Which orbitals give the best lower bound from a few operators: 8 electrons in 6 orbitals of selenium dioxide with its Se–O3 bond stretched to 2.10 Å

Selenium dioxide (O₂Se, SMILES O=[Se]=O, with its heavy atoms numbered from the left), with its Se–O3 bond stretched from 1.57 to 2.10 Å. Bond lengths in Å: O1–Se 1.57. We keep 8 electrons in 6 localized RHF/def2-SVP orbitals, and freeze the other 42. Filled in the mean field: 1 = σ(Se–O3), 2 = sp(Se), 3 = π(O1–Se), 4 = p(O3). Empty: 5 = π*(O1–Se), 6 = σ*(Se–O3).

Let a_p and b_p remove an up and a down electron from orbital p, and E_pq = a_p†a_q + b_p†b_q. Then H = Σ h_pq E_pq + ½ Σ (pq|rs) (E_pq E_rs − δ_qr E_ps) is defined by these rounded integrals, with h_pq = h_qp and (pq|rs) = (qp|rs) = (rs|pq). Any others are set to zero. That can drop small repulsion integrals. With that and the rounding, this H is only a model of the active space. Energies are in millihartree.
h11 = −3165, h22 = −3081, h33 = −2666, h44 = −2838, h55 = −2558, h66 = −2795, h12 = −232, h16 = 89, h26 = −120, h34 = −42, h35 = 138, h45 = −35
(11|11) = 502, (11|22) = 359, (11|33) = 286, (11|44) = 422, (11|55) = 328, (11|66) = 459, (22|22) = 549, (22|33) = 316, (22|44) = 224, (22|55) = 371, (22|66) = 289, (33|33) = 526, (33|44) = 200, (33|55) = 430, (33|66) = 250, (44|44) = 710, (44|55) = 251, (44|66) = 566, (55|55) = 410, (55|66) = 290, (66|66) = 572
(12|12) = 37, (13|13) = 7, (14|14) = 19, (15|15) = 15, (16|16) = 134, (23|23) = 23, (24|24) = 3, (25|25) = 57, (26|26) = 24, (34|34) = 5, (35|35) = 139, (36|36) = 4, (45|45) = 36, (46|46) = 28, (56|56) = 10
(11|12) = 50, (11|16) = −10, (11|26) = 39, (11|34) = 11, (11|35) = −50, (11|45) = 17, (22|12) = −15, (22|16) = 86, (22|26) = −18, (22|34) = 15, (22|35) = −75, (22|45) = −33, (33|12) = 2, (33|16) = 55, (33|26) = −2, (33|34) = −19, (33|35) = 120, (33|45) = −44, (44|12) = 26, (44|16) = −172, (44|26) = 37, (44|34) = −4, (44|35) = −27, (44|45) = 114, (55|12) = 11, (55|16) = 49, (55|26) = 6, (55|34) = −5, (55|35) = 38, (55|45) = −32, (66|12) = 26, (66|16) = −134, (66|26) = 34, (66|35) = −28, (66|45) = 69
(12|16) = 6, (12|26) = 29, (12|34) = 3, (12|35) = −7, (13|14) = 5, (13|15) = −10, (13|23) = 4, (13|24) = 2, (13|25) = −7, (13|36) = 5, (13|46) = 2, (13|56) = −7, (14|15) = −6, (14|23) = 5, (14|24) = 2, (14|25) = −9, (14|36) = 4, (14|46) = −16, (14|56) = −10, (15|23) = −7, (15|24) = −4, (15|25) = 12, (15|36) = −6, (15|46) = −6, (15|56) = 10, (16|26) = −8, (16|34) = 7, (16|35) = −13, (16|45) = −56, (23|24) = 7, (23|25) = −36, (23|36) = 2, (23|46) = 2, (23|56) = −5, (24|25) = −11, (24|46) = 2, (24|56) = −2, (25|36) = −4, (25|46) = −2, (25|56) = 9, (26|34) = 2, (26|35) = −4, (26|45) = 5, (34|35) = −24, (34|45) = −2, (35|45) = −8, (36|56) = −4, (46|56) = 5

E₀ is the lowest energy of this finite-basis H for 8 electrons with total spin 0. ⟨H⟩ is linear in the moments γ_pq = ⟨E_pq⟩ and Γ(pq|rs) = ⟨E_pq E_rs⟩ − δ_qr γ_ps, the spin-free one- and two-electron reduced density matrices (RDMs). As H is real, we can take the state to be real, with γ_pq = γ_qp and Γ(pq|rs) = Γ(rs|pq) = Γ(qp|sr). Minimizing ⟨H⟩ over all values of the moments that meet a chosen set of necessary conditions is a semidefinite program, and gives a lower bound (the variational 2-RDM method, or bootstrap).

Our operators are the excitations E_pq, the triplet excitations M_pq = √6 b_p†a_q, the singlet pairs S_pq = b_q a_p + b_p a_q, the triplet pairs T_pq = √6 a_q a_p, the hole pairs S† and T†, and c_p = √2 a_p and c†. The square roots only clear fractions. Averaging a state over all directions of its spin leaves γ and Γ unchanged, so we always do so, for trial states too. Then γ and Γ determine the averages of our operators' products. Normal ordering gives
⟨M_pq†M_rs⟩ = 3δ_pr γ_qs − Γ(qp|rs) − 2Γ(qs|rp)
⟨S_pq†S_rs⟩ = Γ(pr|qs) + Γ(ps|qr)
⟨T_pq†T_rs⟩ = Γ(pr|qs) − Γ(ps|qr)
For holes, add 2δ_pq w_rs + 2δ_rs w_pq − δ_ps w_rq − δ_rq w_ps to each Γ(pq|rs), where w = δ − γ.

The N-representability conditions that we impose are:
- Sum rules, two for the number of electrons and one for the total spin: Σ γ_pp = 8, Σ_r Γ(pq|rr) = 7γ_pq and Σ_r Γ(pr|rq) = −2γ_pq.
- Box bounds: 0 ≤ γ_pp ≤ 2, 0 ≤ Γ(pp|qq) ≤ 4, and any other γ is within ±1 and Γ within ±2.
- ⟨A†A⟩ ≥ 0 for each single operator A above.
- The square O†O has ⟨O†O⟩ ≥ 0 for every real combination O of the operators in a chosen basis, so that their moment matrix ⟨A†B⟩ is positive semidefinite. It has a block for each type of operator, and the constant 1 counts as type E. Complete blocks give the P (S, T), Q (S†, T†) and G (E, M) conditions.

This H is small enough to diagonalize, so we do that first. To make a trial state, we take the main kets of the exact lowest state, and optimize and round their amplitudes. This trial state, which we don't normalize, gives an upper bound. In its kets, pq creates the singlet pair a_p†b_q† + a_q†b_p†, and pp creates a_p†b_p†.
ψ = 100|11 22 33 44⟩ − 38|11 22 33 45⟩ + 23|16 22 33 45⟩ − 21|11 22 44 55⟩ − 17|11 22 34 55⟩ − 14|11 22 33 55⟩ − 13|16 22 33 44⟩ − 13|22 33 44 66⟩ − 8|11 26 33 45⟩ + 8|16 22 34 55⟩ − 6|11 22 33 66⟩ − 5|11 22 35 44⟩ + 5|11 26 33 44⟩ + 5|15 22 33 46⟩ + 5|16 22 33 55⟩ − 3|11 26 34 55⟩ − 3|11 33 44 55⟩ + 3|22 33 55 66⟩ + 3|22 44 55 66⟩ − 2|11 26 33 55⟩ − 2|11 33 44 66⟩ + 2|11 33 45 66⟩ − 2|12 33 44 66⟩ + 2|16 22 35 44⟩ + 2|22 33 45 66⟩
Its energy is U ≈ −14278.005, and its correlation energy, counted from its first ket, is 105. The orbitals hold 1.84, 1.98, 1.89, 1.63, 0.48 and 0.19 electrons, each rounded separately. By the gap we mean U minus the lower bound, and by a gain or loss a rise or fall of the lower bound. We also solve with complete blocks beforehand, and use that bound and E₀ to judge our progress and decide when to stop.

We start with these operators in the basis:
Complete blocks: E
The bound is then −14369.9.

A complete block is the same condition in any orbitals, but a few operators are not, and nor are the box bounds. We add up to 17 operators in these orbitals, and then start again in atom-centred orbitals that span the same space. To set that budget, we made a first run in each set of orbitals, not shown here. Each could go past 16 operators while its gap was still large, but had to stop once it had 28 or more. They added 22 and 17 respectively. We took the smallest number, but at least 16. At each step we look for single operators or small groups that would rule out the current minimizer, and shortlist them, mainly by cheap estimates that use ψ. We try each candidate by solving again, and keep the one that raises the bound most per operator. Those that we show or work through are picked afterwards: the winner, and a sample that favours large gains and violations. Choices are made before rounding, and ties or very near ties are broken arbitrarily. Gains, losses and computed bounds follow from the rounded gaps, so a very small gain or loss shows as zero. Moments, matrix entries, weights and other diagnostics are each rounded from unrounded values, so they can disagree in the last digits, or show as zero when small. Numbers are computed in floating point unless they are called proved. Proved bounds are rounded outwards, and the windows between them come from the printed numbers, as do percentages. By the minimizer we mean the optimal moments, taken near their analytic centre if they aren't unique.

The dual solution is a certificate: it writes ⟨H⟩ as the bound plus nonnegative terms, such as weighted squares. A term's slack is its value in ψ, so the slacks add up to the gap and show where the bound, or ψ, falls short. In a tight certificate, an operator's square can therefore have a large weight only if the operator nearly annihilates ψ. A certificate's split into squares isn't unique, so squares that we quote in different places can come from different splits. If a square averages to −v at the minimizer, forcing it up to zero should raise the bound by about kv²/2, where k is its stiffness. A new operator often gains more than that, since it allows other squares too. One extra solve gives the stiffness of every square: 1/k = gᵀ(∇²Φ)⁻¹g, where g is the gradient of that average with respect to the independent moments, and Φ = −μ Σ log det is the interior-point solver's barrier, summed over the blocks and scalar inequalities, at the central path's point with μ = gap/200.

Step 1. The gap is 91.9. We try 12 candidates, and show 8.
Terms with most slack, taking at most one from each block: the square of E44 + 0.85 E66 − 0.63 E16 − 3.53 + … with weight 215 has 22.
The off-diagonal moments that lower the minimizer's energy most, relative to ψ, are Γ(16|16) = −0.58 (−0.18 in ψ; coefficient 134 in ⟨H⟩, counting every term with this moment), Γ(35|35) = −0.59 (−0.25 in ψ; coefficient 139 in ⟨H⟩) and Γ(33|45) = −0.54 (−0.87 in ψ; coefficient −88 in ⟨H⟩).
add | lowest eigenvector of the enlarged matrix | eigenvalue −v | eigenvector's square in ψ | k | kv²/2 | gain
M16, M45, M54 | 0.8 M45 − 0.5 M16 − 0.4 M54 | −0.92 | 0.30 | 3.7 | 1.6 | 4.5
M16, M45, M61 | 0.8 M16 − 0.5 M45 − 0.3 M61 | −0.92 | 0.31 | 14 | 5.9 | 14.4
M16, M61 | 0.9 M16 − 0.3 M61 | −0.58 | 0.25 | 34 | 5.7 | 11.5
M35, M53 | 0.9 M35 − 0.4 M53 | −0.67 | 0.35 | 19 | 4.3 | 6.0
S11, S66 | S66 + 0.3 S11 | −0.37 | 0.16 | 72 | 4.9 | 5.6
S11†, S44†, S66† | 0.7 S11† + 0.6 S44† + 0.3 S66† | −0.78 | 0.22 | 23 | 7.0 | 11.2
S22†, S55† | S22† + 0.3 S55† | −0.15 | 0.14 | 180 | 2.0 | 4.9
S33†, S55† | 0.9 S33† + 0.4 S55† | −0.57 | 0.16 | 60 | 10 | 13.1
We keep S33† and S55†. To see why S33† and S55† go together, note that S33†|11 22 44 55⟩ = S55†|11 22 33 44⟩. These kets have amplitudes −21 and 100 in ψ, so they cancel in S33† + 0.21 S55†. Its square averages to 0.0045 in ψ, against 0.10 for S33† alone. The new certificate has S55† in the square of S33† + 0.33 S55†, with weight 31, and its cross terms with S55† supply 40 of the coefficient 139 of Γ(35|35) in ⟨H⟩.

Step 2. The gap is 78.8. We try 15 candidates, and show 7.
Slack in each block or other part of the certificate, leaving out any that rounds to zero: single operators 6, E 72, S† 1.
add | eigenvector | −v | in ψ | k | kv²/2 | gain
M16, M61 | 0.9 M16 − 0.3 M61 | −0.56 | 0.24 | 38 | 6.0 | 11.1
S11, S66 | S66 + 0.3 S11 | −0.35 | 0.16 | 79 | 4.8 | 4.0
S11†, S44†, S66† | 0.6 S11† + 0.6 S44† + 0.3 S55† + 0.3 S66† + … | −1.1 | 0.28 | 7.7 | 4.7 | 13.9
S12† | 0.7 S12† − 0.7 S33† − 0.2 S55† | −0.068 | 0.022 | 40 | 0.1 | 0.0
S22† | 0.8 S22† + 0.5 S33† + 0.3 S55† | −0.27 | 0.11 | 47 | 1.7 | 4.7
S34† | 0.7 S33† + 0.7 S34† + 0.2 S55† | −0.059 | 0.065 | 36 | 0.1 | 0.0
S35† | 0.7 S33† + 0.7 S35† + 0.2 S55† | −0.11 | 0.010 | 690 | 4.2 | 4.4
We keep M16 and M61. Note that M16|22 33 44 66⟩ = −M61|11 22 33 44⟩. These kets have amplitudes −13 and 100 in ψ, so they cancel in M16 − 0.13 M61. Its square averages to 0.022 in ψ, against 0.078 for M16 alone. The new certificate has M61 in the square of M16 − 0.21 M61, with weight 31, and its cross terms with M61 supply 39 of the coefficient 134 of Γ(16|16) in ⟨H⟩.

Step 3. The gap is 67.7. We try 30 candidates, and show 8.
(a) The minimizer has Γ(45|45) = −0.52 (−0.18 in ψ; coefficient 36 in ⟨H⟩) and Γ(44|55) = 0.66 (0.50 in ψ). For A = M45, B = M16 and C = M54,
⟨A†A⟩ = 3γ55 − 2Γ(44|55) − Γ(45|54) = 0.00
⟨A†B⟩ = −2Γ(14|56) − Γ(16|54) = 0.34, ⟨B†B⟩ = 3γ66 − 2Γ(11|66) − Γ(16|61) = 0.21
⟨A†C⟩ = −3Γ(45|45) = 1.57, ⟨B†C⟩ = −2Γ(15|46) − Γ(16|45) = −0.70, ⟨C†C⟩ = 3γ44 − 2Γ(44|55) − Γ(45|54) = 3.17
So O = A − 0.6B − 0.5C has ⟨O†O⟩ = −1.5, against 0.60 in ψ.
Adding M45 and M54 would give the enlarged matrix the lowest eigenvalue −1.2, whose eigenvector's square has stiffness 3.0, which suggests a gain of 2.2. They gain 4.4, and separately they gain 2.9 and 2.2.
(b) The minimizer has Γ(25|25) = −0.29 (−0.03 in ψ; coefficient 57 in ⟨H⟩), Γ(22|22) = 1.89 (1.96 in ψ), γ22 = 1.945, γ55 = 0.53 and Γ(55|55) = 0.05. For O = S22† + 0.3 S55†,
⟨O†O⟩ = [4 − 4γ22 + 2Γ(22|22)] + 0.09[4 − 4γ55 + 2Γ(55|55)] + 1.2Γ(25|25) = 0.000 + 0.178 − 0.348 = −0.170, against 0.19 in ψ.
Adding S22† would give eigenvalue −0.28 and stiffness 52, so we expect 2.0. It gains 4.7.
(c) The minimizer has Γ(14|56) = −0.12 (0.03 in ψ; coefficient −20 in ⟨H⟩) and Γ(44|55) = 0.66 (0.50 in ψ). For A = M45, B = M16 and C = M61,
⟨A†A⟩ = 3γ55 − 2Γ(44|55) − Γ(45|54) = 0.00
⟨A†B⟩ = −2Γ(14|56) − Γ(16|54) = 0.34, ⟨B†B⟩ = 3γ66 − 2Γ(11|66) − Γ(16|61) = 0.21
⟨A†C⟩ = −2Γ(15|46) − Γ(16|45) = −0.70, ⟨B†C⟩ = −3Γ(16|16) = 1.01, ⟨C†C⟩ = 3γ11 − 2Γ(11|66) − Γ(16|61) = 4.82
So O = A − 0.9B + 0.3C has ⟨O†O⟩ = −1.0, against 0.45 in ψ.
Adding M45 would give eigenvalue −0.52 and stiffness 15, so we expect 2.0. It gains 2.9.
Gains from other candidates: M44 → 0.6; S11†, S44† and S66† → 6.7; S12† → 0.1; S44† → 2.0; S66† → 0.5.
We keep S22†, which puts a singlet pair into sp(Se). Since S22† puts an electron into the nearly full sp(Se), it nearly annihilates ψ, and its square averages to only 0.0049 there. The new certificate has S22† in the square of S22† + 0.11 S55† + 0.06 S33†, with weight 66, and its cross terms with S22† supply 30 of the coefficient 57 of Γ(25|25) in ⟨H⟩.

In tables, O combines the new operators, and perhaps some already in the basis, so that its square has a negative average at the minimizer.

Steps 4 to 14, showing only what we keep:
step | gap | add | O | ⟨O†O⟩ | in ψ | gain
4 | 63.0 | S35† | S35† + 0.7 S33† | −0.12 | 0.025 | 5.9
5 | 57.1 | S66† | S22† + 0.2 S66† | −0.086 | 0.10 | 4.4
6 | 52.7 | S44† | S44† + 0.4 S55† | −0.52 | 0.17 | 4.7
7 | 48.0 | S45† | S44† + 0.5 S45† | −0.26 | 0.031 | 4.5
8 | 43.5 | M45 | M45 − 0.9 M16 | −0.59 | 0.40 | 4.9
9 | 38.6 | S34† | S34† − 0.8 S33† − 0.4 S55† | −0.39 | 0.017 | 4.0
10 | 34.6 | S11† | S11† + 0.6 S22† + 0.2 S66† | −0.24 | 0.024 | 3.6
11 | 31.0 | M44 | M16 − 0.7 M45 + 0.5 M44 − 0.2 M61 | −0.24 | 0.21 | 2.1
12 | 28.88 | S16† | S22† − 0.9 S11† + 0.9 S16† − 0.3 S66† | −0.20 | 0.049 | 2.13
13 | 26.75 | M66 | M16 − 0.6 M66 + 0.3 M44 − 0.3 M61 | −0.13 | 0.13 | 1.56
14 | 25.19 | M33, M34 | M33 − 0.9 M34 | −0.23 | 0.076 | 1.46

With 17 operators added, the bound is −14301.74 and the gap is 23.73.

The sum-of-squares certificate for the conditions that we chose, rounded to rational numbers and verified in exact arithmetic, proves E₀ ≥ −14301.74. These are some of its main squares:
weight | operator | slack
252 | E44 + 0.95 E66 − 0.81 E16 − 3.46 + … | 6.2
127 | E35 + 0.57 E33 + 0.52 E55 − 1.1 + … | 1.8
67 | S33† + 0.69 S35† + 0.3 S55† − 0.2 S34† + … | 0.3
Since S35† puts an electron into the nearly full π(O1–Se), it nearly annihilates ψ, and its square averages to only 0.0077 there.

With the trial state, we have proved −14301.74 ≤ E₀ ≤ −14278.00, a window of 23.74, or 23% of ψ's correlation energy. Our earlier diagonalization gave E₀ ≈ −14279.51, so the lower bound is off by 22.23 and the upper by 1.51.

Now take atom-centred orbitals. In terms of the first set of orbitals χ, they are:
1 = sp(Se→O3) ≈ 0.82χ1 + 0.58χ6
2 = p(O3→Se) ≈ 0.58χ1 − 0.82χ6
3 = sp(Se) ≈ χ2
4 = pz(O1) ≈ 0.82χ3 − 0.10χ4 + 0.57χ5
5 = pz(Se) ≈ 0.58χ3 + 0.19χ4 − 0.79χ5
6 = pz(O3) ≈ 0.98χ4 + 0.22χ5
The integrals are rounded afresh, so E₀ may change a little:
h11 = −2959, h22 = −3002, h33 = −3081, h44 = −2494, h55 = −2729, h66 = −2839, h12 = −204, h13 = −259, h23 = −35, h45 = −101, h46 = 1, h56 = −28
(11|11) = 513, (11|22) = 335, (11|33) = 417, (11|44) = 286, (11|55) = 407, (11|66) = 302, (22|22) = 808, (22|33) = 231, (22|44) = 196, (22|55) = 245, (22|66) = 705, (33|33) = 549, (33|44) = 265, (33|55) = 430, (33|66) = 217, (44|44) = 780, (44|55) = 301, (44|66) = 176, (55|55) = 444, (55|66) = 232, (66|66) = 766
(12|12) = 10, (13|13) = 60, (15|15) = 35, (16|16) = 3, (26|26) = 42, (35|35) = 81, (45|45) = 6, (56|56) = 2
(11|12) = 26, (11|13) = 56, (11|23) = 3, (11|56) = 4, (22|12) = −10, (22|13) = 48, (22|23) = −19, (22|45) = −3, (22|46) = 7, (22|56) = −2, (33|12) = 4, (33|13) = −23, (33|23) = 6, (33|45) = −4, (33|46) = −2, (33|56) = −5, (44|12) = −6, (44|13) = −3, (44|23) = 2, (44|45) = −10, (44|46) = 6, (44|56) = −6, (55|12) = 8, (55|13) = 17, (55|23) = 3, (55|45) = 4, (55|46) = −2, (55|56) = −3, (66|12) = −12, (66|13) = 42, (66|23) = −17, (66|45) = −3, (66|46) = 7, (66|56) = −4
(12|13) = 11, (12|56) = 3, (13|23) = −4, (13|45) = −3, (13|56) = 5, (14|15) = −2, (14|35) = −3, (15|16) = 6, (15|26) = 5, (15|34) = −2, (15|35) = 22, (16|35) = 7, (26|35) = 4, (34|35) = −5, (35|36) = −3

As before, we first diagonalize H, solve with complete blocks, and make a trial state:
ψ = 50|12 33 46 55⟩ + 48|22 33 46 55⟩ − 42|11 33 45 66⟩ − 39|11 33 44 66⟩ − 39|12 33 45 66⟩ − 38|12 33 44 56⟩ − 35|12 33 44 66⟩ − 34|22 33 44 56⟩ − 20|22 33 45 66⟩ + 19|11 33 46 55⟩ − 17|22 33 44 66⟩ − 16|11 33 44 56⟩ − 14|12 33 55 66⟩ − 13|11 33 55 66⟩ − 10|22 33 44 55⟩ − 9|11 23 46 55⟩ + 7|11 23 44 56⟩ − 7|22 33 55 66⟩ + 6|14 26 33 55⟩ + 5|11 22 33 44⟩ + 5|11 22 33 45⟩ − 5|12 33 44 55⟩ + 5|13 22 46 55⟩ − 5|15 26 33 44⟩ − 4|13 22 44 56⟩ − 3|11 22 46 55⟩ + 3|11 44 55 66⟩ + 3|12 44 55 66⟩ + 2|11 22 44 56⟩ − 2|13 22 44 55⟩
Its energy is U ≈ −14272.526. The orbitals hold 0.97, 1.05, 1.98, 1.31, 1.29 and 1.39 electrons, each rounded separately.

With the same starting basis, the bound is −14370.3.

Step 1. The gap is 97.8. We try 12 candidates, and show 7.
Terms with most slack: the square of E22 + 0.84 E66 − 0.19 E21 − 2.61 + … with weight 371 has 25.
(a) The minimizer has Γ(44|44) = 0.520 (0.66 in ψ), γ45 = 0.683 (0.62 in ψ; coefficient −202 in ⟨H⟩), γ44 = 1.260, γ55 = 1.25, Γ(44|45) = 0.502, Γ(44|55) = 1.42 and Γ(45|54) = −0.12. For O = S44† + 0.4 S45†,
⟨O†O⟩ = [4 − 4γ44 + 2Γ(44|44)] + 0.16[2 − γ44 − γ55 + Γ(44|55) + Γ(45|54)] + 0.8[2Γ(44|45) − 2γ45] = 0.000 + 0.126 − 0.290 = −0.164, against 0.003 in ψ.
Adding S44† and S45† would give eigenvalue −0.14 and stiffness 3800, so we expect 37. They gain 14.2.
(b) The minimizer has Γ(46|46) = −0.39 (0.01 in ψ; coefficient 0 in ⟨H⟩), Γ(56|56) = −0.33 (0.03 in ψ; coefficient 2 in ⟨H⟩), Γ(45|45) = −0.14 (0.08 in ψ; coefficient 6 in ⟨H⟩), γ66 = 1.44, Γ(55|55) = 0.58 and Γ(66|66) = 0.89. For O = S66† + 0.9 S44† + 0.7 S55†,
⟨O†O⟩ = [4 − 4γ66 + 2Γ(66|66)] + 0.81[4 − 4γ44 + 2Γ(44|44)] + 0.49[4 − 4γ55 + 2Γ(55|55)] + 3.6Γ(46|46) + 2.8Γ(56|56) + 2.52Γ(45|45) = 0.02 + 0.00 + 0.08 − 1.40 − 0.92 − 0.35 = −2.57, against 0.62 in ψ.
Adding S44†, S55† and S66† would give eigenvalue −1.1 and stiffness 13, so we expect 7.9. They gain 9.2.
(c) The minimizer has Γ(12|12) = −0.26 (0.28 in ψ; coefficient 10 in ⟨H⟩), Γ(11|22) = 0.90 (0.65 in ψ), γ11 = 1.04, γ12 = 0.84, γ22 = 1.05, Γ(11|11) = 0.29, Γ(11|12) = 0.45 and Γ(12|21) = 0.65. For O = M21 − 0.9 M12 + 0.7 M11,
⟨O†O⟩ = [3γ11 − 2Γ(11|22) − Γ(12|21)] + 0.81[3γ22 − 2Γ(11|22) − Γ(12|21)] + 0.49[3γ11 − 3Γ(11|11)] + 5.4Γ(12|12) − 4.2Γ(11|12) − 1.26[3γ12 − 3Γ(11|12)] = 0.67 + 0.57 + 1.10 − 1.40 − 1.89 − 1.47 = −2.42, against 1.0 in ψ.
Adding M11, M12 and M21 would give eigenvalue −1.1 and stiffness 21, so we expect 13. They gain 21.0.
Gains from other candidates: S11, S12 and S22 → 9.6; S11†, S44† and S66† → 9.2; S33† and S55† → 7.7; S44† and S66† → 4.1.
We keep S44† and S45†. Note that S44†|12 33 55 66⟩ = −S45†|12 33 45 66⟩. These kets have amplitudes −14 and −39 in ψ, so they cancel in S44† + 0.36 S45†. Its square averages to 0.00081 in ψ, against 0.063 for S44† alone. The new certificate has S45† in the square of S44† + 0.29 S45†, with weight 113, and its cross terms with S45† supply −129 of the coefficient −202 of γ45 in ⟨H⟩.

Step 2. The gap is 83.6. We try 16 candidates, and show 8.
(a) The minimizer has Γ(46|46) = −0.40 (0.01 in ψ; coefficient 0 in ⟨H⟩), γ44 = 1.31, γ66 = 1.39, Γ(44|44) = 0.64 and Γ(66|66) = 0.78. For O = S44† + S66†,
⟨O†O⟩ = [4 − 4γ44 + 2Γ(44|44)] + [4 − 4γ66 + 2Γ(66|66)] + 4Γ(46|46) = 0.04 + 0.00 − 1.60 = −1.56, against 0.13 in ψ.
Adding S66† would give eigenvalue −0.81 and stiffness 11, so we expect 3.6. It gains 3.9.
(b) The minimizer has Γ(12|12) = −0.28 (0.28 in ψ; coefficient 10 in ⟨H⟩), Γ(11|22) = 0.94 (0.65 in ψ), γ11 = 1.01, γ12 = 0.84, γ22 = 1.08, Γ(11|11) = 0.29, Γ(11|12) = 0.42 and Γ(12|21) = 0.66. For O = M21 − 0.9 M12 + 0.7 M11,
⟨O†O⟩ = [3γ11 − 2Γ(11|22) − Γ(12|21)] + 0.81[3γ22 − 2Γ(11|22) − Γ(12|21)] + 0.49[3γ11 − 3Γ(11|11)] + 5.4Γ(12|12) − 4.2Γ(11|12) − 1.26[3γ12 − 3Γ(11|12)] = 0.49 + 0.57 + 1.06 − 1.51 − 1.76 − 1.59 = −2.74, against 1.0 in ψ.
Adding M11, M12 and M21 would give eigenvalue −1.2 and stiffness 19, so we expect 14. They gain 21.4.
(c) The minimizer has Γ(12|22) = 0.46 and Γ(22|22) = 0.40. For O = S11 + 0.9 S22 − 0.8 S12,
⟨O†O⟩ = 2Γ(11|11) + 1.62Γ(22|22) + 0.64[Γ(11|22) + Γ(12|21)] + 3.6Γ(12|12) − 3.2Γ(11|12) − 2.88Γ(12|22) = 0.58 + 0.65 + 1.02 − 1.01 − 1.34 − 1.32 = −1.42, against 0.50 in ψ.
Adding S11, S12 and S22 would give eigenvalue −0.59 and stiffness 47, so we expect 8.2. They gain 7.3.
Gains from other candidates: M11 and M21 → 2.2; S11†, S55† and S66† → 11.4; S22† → 0.3; S33† → 3.9; S55† → 1.7.
We keep M11, M12 and M21. The operator M11 − M12 takes an electron from the antibonding combination of sp(Se→O3) and p(O3→Se), φ1 − φ2 (where φ_p is orbital p), which holds only 0.12 electrons. So its square averages to only 0.23 in ψ, against 1.8 for M11 alone. The new certificate has M11 in the square of M11 + 0.84 M21 − 0.78 M12, with weight 17, and its cross terms with M11 supply −81 of the coefficient −408 of γ12 in ⟨H⟩.

Step 3. The gap is 62.2. We try 30 candidates, and show 8.
Slack by part: single operators 2, E 58, M 2.
Terms with most slack: the square of E22 + 0.87 E66 + 0.33 E11 − 2.77 + … with weight 276 has 15.
Off the diagonal, the energy is lowered most by Γ(35|35) = −0.16 (−0.02 in ψ; coefficient 81 in ⟨H⟩), Γ(13|13) = −0.20 (−0.02 in ψ; coefficient 60 in ⟨H⟩), Γ(26|26) = −0.22 (−0.03 in ψ; coefficient 42 in ⟨H⟩) and Γ(15|51) = −0.78 (−0.60 in ψ; coefficient 35 in ⟨H⟩).
add | eigenvector | −v | in ψ | k | kv²/2 | gain
M46 | 0.6 M11 + 0.6 M21 − 0.4 M12 + 0.4 M46 | −0.19 | 0.15 | 40 | 0.7 | 1.7
M64, M65 | 0.6 M65 − 0.5 M64 − 0.5 M12 + 0.3 M11 + … | −0.86 | 0.17 | 19 | 7.0 | 6.7
S11†, S33†, S55†, S66† | 0.6 S66† + 0.5 S44† + 0.4 S11† + 0.3 S55† + … | −1.6 | 0.30 | 12 | 15 | 25.0
S11†, S33†, S66† | 0.6 S66† + 0.5 S44† + 0.4 S11† + 0.3 S33† + … | −1.3 | 0.21 | 14 | 12 | 17.5
S11†, S55†, S66† | 0.7 S66† + 0.5 S44† + 0.4 S11† + 0.3 S55† + … | −1.4 | 0.32 | 11 | 11 | 12.6
S22† | 0.9 S44† + 0.4 S22† + 0.1 S45† | −0.18 | 0.15 | 17 | 0.3 | 0.4
S33† | 0.8 S33† + 0.6 S44† − 0.1 S45† | −0.24 | 0.040 | 81 | 2.3 | 4.0
S66† | 0.7 S66† + 0.6 S44† − 0.2 S45† | −0.76 | 0.13 | 15 | 4.3 | 3.8
We keep S11†, S33†, S55† and S66†.

Step 4. The gap is 37.2. We try 26 candidates, and show 9.
Terms with most slack: the square of E22 + 0.87 E66 − 0.21 E21 − 2.21 + … with weight 247 has 9; the square of S33† + S66† + 0.49 S44† + 0.42 S55† + … with weight 28 has 2.9.
Off the diagonal, the energy is lowered most by Γ(15|51) = −0.82 (−0.60 in ψ; coefficient 35 in ⟨H⟩), Γ(26|62) = −0.88 (−0.73 in ψ; coefficient 42 in ⟨H⟩) and Γ(26|26) = −0.12 (−0.03 in ψ; coefficient 42 in ⟨H⟩).
add | eigenvector | −v | in ψ | k | kv²/2 | gain
M56 | 0.6 M21 + 0.6 M11 − 0.4 M12 − 0.4 M56 | −0.24 | 0.21 | 35 | 1.0 | 2.8
M64, M65 | 0.5 M65 − 0.5 M12 − 0.5 M64 + 0.4 M11 + … | −0.63 | 0.13 | 7.5 | 1.5 | 3.8
M65 | 0.6 M11 − 0.6 M12 + 0.4 M21 + 0.4 M65 | −0.26 | 0.26 | 33 | 1.1 | 2.9
M66 | 0.7 M11 + 0.5 M21 − 0.5 M12 + 0.2 M66 | −0.087 | 0.058 | 430 | 1.6 | 2.4
S13† | 0.7 S13† + 0.6 S66† + 0.4 S44† + 0.1 S11† + … | −0.051 | 0.019 | 87 | 0.1 | 0.2
S15†, S25† | 0.9 S15† + 0.4 S25† | −0.10 | 0.046 | 310 | 1.6 | 1.2
S23† | 0.7 S23† + 0.7 S44† + 0.1 S45† − 0.1 S11† + … | −0.049 | 0.0088 | 61 | 0.1 | 0.1
S46† | 0.7 S66† − 0.5 S46† − 0.3 S45† + 0.3 S55† + … | −0.17 | 0.036 | 44 | 0.6 | 1.6
S56† | 0.8 S66† + 0.4 S56† + 0.3 S44† + 0.3 S55† + … | −0.087 | 0.017 | 100 | 0.4 | 1.2
We keep M65, which moves an electron from pz(Se) to pz(O3) and flips its spin.

Step 5. The gap is 34.3. We try 25 candidates, and show 9.
(a) The minimizer has Γ(66|66) = 0.711 (0.80 in ψ), Γ(26|26) = −0.121 (−0.03 in ψ; coefficient 42 in ⟨H⟩), γ22 = 1.10, γ66 = 1.354 and Γ(22|22) = 0.48. For O = S66† + 0.4 S22†,
⟨O†O⟩ = [4 − 4γ66 + 2Γ(66|66)] + 0.16[4 − 4γ22 + 2Γ(22|22)] + 1.6Γ(26|26) = 0.006 + 0.090 − 0.194 = −0.098, against 0.081 in ψ.
Adding S22† would give eigenvalue −0.16 and stiffness 23, so we expect 0.3. It gains 2.1.
(b) The minimizer has Γ(16|25) = 0.22 (0.03 in ψ; coefficient 0 in ⟨H⟩) and γ22 = 1.10 (1.05 in ψ). For A = T12† and B = T56†,
⟨A†A⟩ = 6 − 3γ11 − 3γ22 + Γ(11|22) − Γ(12|21) = 0
⟨A†B⟩ = Γ(15|26) − Γ(16|25) = −0.15, ⟨B†B⟩ = 6 − 3γ55 − 3γ66 + Γ(55|66) − Γ(56|65) = 0.08
So O = A + 0.8B has ⟨O†O⟩ = −0.19, against 0.003 in ψ.
Adding T12† and T56† would give eigenvalue −0.12 and stiffness 130, so we expect 0.9. They gain 1.0.
(c) The minimizer has Γ(12|12) = 0.18 (0.28 in ψ; coefficient 10 in ⟨H⟩) and Γ(16|61) = −0.44 (−0.66 in ψ; coefficient 3 in ⟨H⟩). For A = M11, B = M12, C = M21 and D = M66,
⟨A†A⟩ = 3γ11 − 3Γ(11|11) = 1.934
⟨A†B⟩ = 3γ12 − 3Γ(11|12) = 1.361, ⟨B†B⟩ = 3γ22 − 2Γ(11|22) − Γ(12|21) = 1.26
⟨A†C⟩ = −3Γ(11|12) = −1.147, ⟨B†C⟩ = −3Γ(12|12) = −0.551, ⟨C†C⟩ = 3γ11 − 2Γ(11|22) − Γ(12|21) = 0.96
⟨A†D⟩ = −Γ(11|66) − 2Γ(16|61) = −0.58, ⟨B†D⟩ = −Γ(12|66) − 2Γ(16|62) = −0.02, ⟨C†D⟩ = −Γ(12|66) − 2Γ(16|62) = −0.02, ⟨D†D⟩ = 3γ66 − 3Γ(66|66) = 1.93
So O = A − 0.7B + 0.7C + 0.3D has ⟨O†O⟩ = −0.12, against 0.11 in ψ.
Adding M66 would give eigenvalue −0.070 and stiffness 540, so we expect 1.3. It gains 1.8.
Gains from other candidates: M32 → 0.1; M45, M46 and M64 → 2.0; M46 → 0.8; M54 → 0.3; M64 → 0.9; S46† → 1.6.
We keep S22†, which puts a singlet pair into p(O3→Se). The new certificate has S22† in the square of S66† + 0.19 S22† + 0.05 S55† − 0.03 S45† + …, with weight 45, and its cross terms with S22† supply 35 of the coefficient 42 of Γ(26|26) in ⟨H⟩.

Steps 6 to 10, showing only what we keep:
step | gap | add | O | ⟨O†O⟩ | in ψ | gain
6 | 32.2 | M56 | M11 − 0.8 M12 + 0.8 M21 − 0.4 M56 | −0.18 | 0.23 | 1.6
7 | 30.6 | M22 | M12 − M21 + 0.9 M22 − 0.4 M11 | −0.16 | 0.13 | 1.9
8 | 28.72 | S46† | S66† + 0.9 S55† − 0.7 S46† | −0.31 | 0.079 | 1.38
9 | 27.34 | M64 | M64 − 0.9 M21 − 0.8 M65 + 0.6 M22 | −0.47 | 0.17 | 1.27
10 | 26.07 | M45, M46 | M46 − 0.7 M21 − 0.6 M45 + 0.6 M56 + 0.5 M22 | −0.62 | 0.28 | 2.33

With 17 operators added, the bound is −14296.27 and the gap is 23.74.

The sum-of-squares certificate for the conditions that we chose, rounded to rational numbers and verified in exact arithmetic, proves E₀ ≥ −14296.27. These are some of its main squares:
weight | operator | slack
401 | E22 + 0.8 E66 − 0.27 E21 − 2.47 + … | 6.3
139 | E44 − 0.53 E45 + 0.12 E54 − 1.11 + … | 1.3
13 | M12 − 0.9 M21 + 0.83 M22 − 0.46 M11 + … | 1.1
The operator M12 + M22 puts an electron into the bonding combination of sp(Se→O3) and p(O3→Se), φ1 + φ2, which already holds 1.90 electrons. So its square averages to only 0.21 in ψ, against 1.3 for M12 alone.

With the trial state, we have proved −14296.27 ≤ E₀ ≤ −14272.52, a window of 23.75. Our earlier diagonalization gave E₀ ≈ −14274.14, so the lower bound is off by 22.13 and the upper by 1.62.

Each set of orbitals has its own trial state, and complete blocks would leave them gaps of 10.72 and 11.05. So to compare them, we give how far each gap is above that:
operators added, at most | localized orbitals | atom-centred orbitals
0 | 81.2 | 86.7
3 | 68.1 | 72.5
7 | 42.0 | 51.1
10 | 27.9 | 23.2
14 | 16.03 | 16.29
17 | 13.01 | 12.69